Klein–Gordon levels of a spinless particle in an algebraic well, from both sides

In the continuum in two dimensions (ħ = c = 1, unit mass), (E − V)²ψ = (1 − ∇²)ψ with V = −1.2/(1 + 0.01r²)². Bound the lowest positive E for |m| = 1, |m| = 2 and |m| = 3. Errors are relative to the binding energy 1 − E.

Bounds are rounded outwards (lower ones down, upper ones up). Errors come from the printed numbers.

In each sector, and for any φ(r), completing a square gives 1 − ∇² ≥ M = 1 + φ′ + (2|m| + 1)φ/r − φ². A solution needs (E − V)² ≥ M somewhere, and V ≤ 0, so E ≥ inf L with L = V + √M. From above, a trial energy E < 1 is at or above the level once ⟨(E − V)²⟩ ≥ 1 + ⟨p²⟩ in some state, so any reduced radial function u gives E ≤ ⟨V⟩ + √(1 + ⟨p²⟩ − ⟨V²⟩ + ⟨V⟩²). From a simple start, and with coefficients from convex optimization, each step adds the term that does best and can be rounded and proved in interval arithmetic, with near ties going to the shorter formula. A few of the others, picked by rank, are compared with it, using unrounded and uncertified optima. The tables give L at a few radii, the lower bound's error, and the time to round and prove it. Errors are measured from the middle of a validated node count's interval.

Take |m| = 1.
1. With φ = 0.6, M = 1.8/r + 0.64 and L ≥ 0.1, tightest at r ≈ 2.7.
2. Adding r/(100 + r²) removes 94% of the error. That gain would be 94% as large with r e^(−0.1r) and 28% with r e^(−2r). With φ = 0.05 + 19.76r/(100 + r²), M = 0.15/r + 0.9975 + 79.04/(100 + r²) − 1.976r/(100 + r²) − 429.9776r²/(100 + r²)² and L ≥ 0.1685, tightest at r ≈ 2.4.
3. Adding r/(25 + r²) removes 91% of the error. That gain would be 98% as large with r/√(100 + r²) and 24% with 1/(1 + r). The constant drops out. With φ = 19.2r/(100 + r²) + 0.764r/(25 + r²), M = 1 + 3.056/(25 + r²) + 76.8/(100 + r²) − 2.111696r²/(25 + r²)² − 29.3376r²/((100 + r²)(25 + r²)) − 407.04r²/(100 + r²)² and L ≥ 0.17251, tightest at r ≈ 2.8.
4. Adding r/√(100 + r²) removes 65% of the error. That gain would be 77% as large with r/(4 + r²) and under 1% with a constant. With φ = 24r/(100 + r²) + 0.436r/(25 + r²) − 0.3603r/√(100 + r²), φ′ + 3φ/r = 48(200 + r²)/(100 + r²)² + 0.872(50 + r²)/(25 + r²)² − 0.3603(400 + 3r²)/(100 + r²)^(3/2) and L ≥ 0.17276, tightest at r ≈ 2.3 and 4.6.
A node count gives 0.17289510 < E < 0.17289511.
step | L(0.8) | L(1.8) | L(2.8) | L(4.1) | L(6) | error | time
1 | 0.515 | 0.155 | 0.101 | 0.159 | 0.321 | 8.8% | 20 ms
2 | 0.2036 | 0.1708 | 0.1693 | 0.1749 | 0.1756 | 0.53% | 60 ms
3 | 0.17435 | 0.17306 | 0.17251 | 0.17306 | 0.17268 | 0.047% | 0.1 s
4 | 0.17306 | 0.17280 | 0.17279 | 0.17281 | 0.17434 | 0.016% | 0.2 s
u = r^(3/2) e^(−0.61r) has ⟨p²⟩ = 0.3721, ⟨V⟩ ≈ −0.9650 and ⟨V²⟩ ≈ 0.9627, so the root is about 1.1579 and E ≤ 0.193 (2.4%). u = r^(3/2) e^(−1.33√(r² + 36)) has ⟨p²⟩ ≈ 0.37287166, ⟨V⟩ ≈ −0.99166222 and ⟨V²⟩ ≈ 1.00005016, so the root is about 1.16456664 and E ≤ 0.1729045 (0.0011%). The Schrödinger level, near 0.1941 with its rest mass, is too high by about 2.6%.

Take |m| = 2.
1. With φ = 0.7, M = 3.5/r + 0.51 and L ≥ 0.276, tightest at r ≈ 3.5.
2. Adding r/(100 + r²) removes 95% of the error. That gain would be 94% as large with r e^(−0.1r). With φ = 0.07 + 19.76r/(100 + r²), M = 0.35/r + 0.9951 + 118.56/(100 + r²) − 2.7664r/(100 + r²) − 429.9776r²/(100 + r²)² and L ≥ 0.3306, tightest at r ≈ 3.2 and 8.1.
3. Adding r e^(−r) removes 91% of the error. That gain would be 98% as large with r/(25 + r²). With φ = 0.13 + 18.45r/(100 + r²) − 0.201r e^(−r), M = 0.65/r + 0.9831 + 110.7/(100 + r²) − 4.797r/(100 + r²) − 1.206e^(−r) + 0.25326r e^(−r) − 377.3025r²/(100 + r²)² + 7.4169r²e^(−r)/(100 + r²) − 0.040401r²e^(−2r) and L ≥ 0.33326, tightest at r ≈ 1.8 and 3.8.
A node count gives 0.3335097 < E < 0.3335098.
step | L(1) | L(2.5) | L(3.7) | L(5) | L(7) | error | time
1 | 0.826 | 0.319 | 0.278 | 0.332 | 0.464 | 8.6% | 20 ms
2 | 0.3887 | 0.3327 | 0.3314 | 0.3343 | 0.3323 | 0.44% | 50 ms
3 | 0.3454 | 0.33356 | 0.33327 | 0.33359 | 0.33329 | 0.037% | 0.2 s
u = r^(5/2) e^(−0.73r) has ⟨p²⟩ = 0.5329, ⟨V⟩ ≈ −0.8756 and ⟨V²⟩ ≈ 0.8018, so the root is about 1.2238 and E ≤ 0.349 (2.3%). u = r^(5/2) e^(−1.35√(r² + 36)) has ⟨p²⟩ ≈ 0.5377223, ⟨V⟩ ≈ −0.8980099 and ⟨V²⟩ ≈ 0.8274453, so the root is about 1.2315433 and E ≤ 0.333534 (0.0036%).

Take |m| = 3.
1. With φ = 0.8, M = 5.6/r + 0.36 and L ≥ 0.434, tightest at r ≈ 4.2.
2. Adding r/(100 + r²) removes 95% of the error. That gain would be 95% as large with r e^(−0.1r). With φ = 0.09 + 19.5r/(100 + r²), M = 0.63/r + 0.9919 + 156/(100 + r²) − 3.51r/(100 + r²) − 419.25r²/(100 + r²)² and L ≥ 0.4772, tightest at r ≈ 3.8 and 8.3.
3. Adding r e^(−r) removes 89% of the error. That gain would be 97% as large with r/(25 + r²). With φ = 0.14 + 18.415r/(100 + r²) − 0.223r e^(−r), M = 0.98/r + 0.9804 + 147.32/(100 + r²) − 5.1562r/(100 + r²) − 1.784e^(−r) + 0.28544r e^(−r) − 375.942225r²/(100 + r²)² + 8.21309r²e^(−r)/(100 + r²) − 0.049729r²e^(−2r) and L ≥ 0.47907, tightest at r ≈ 1.9, 4.0 and 7.5.
A node count gives 0.4792963 < E < 0.4792964.
step | L(2) | L(3.2) | L(4.4) | L(5.9) | L(8) | error | time
1 | 0.668 | 0.465 | 0.435 | 0.484 | 0.583 | 8.7% | 20 ms
2 | 0.4981 | 0.4784 | 0.4779 | 0.4795 | 0.4774 | 0.40% | 60 ms
3 | 0.47914 | 0.47932 | 0.47913 | 0.47948 | 0.47923 | 0.043% | 0.2 s
u = r^(7/2) e^(−0.81r) has ⟨p²⟩ = 0.6561, ⟨V⟩ ≈ −0.7827 and ⟨V²⟩ ≈ 0.6498, so the root is about 1.2724 and E ≤ 0.490 (2.1%). u = r^(7/2) e^(−1.22√(r² + 25)) has ⟨p²⟩ ≈ 0.6761383, ⟨V⟩ ≈ −0.8056527 and ⟨V²⟩ ≈ 0.6740265, so the root is about 1.2849856 and E ≤ 0.479333 (0.0070%).

Without the node counts, the best bounds above put the steps from one of these levels to the next between 0.16035 and 0.16078, and between 0.14553 and 0.14608.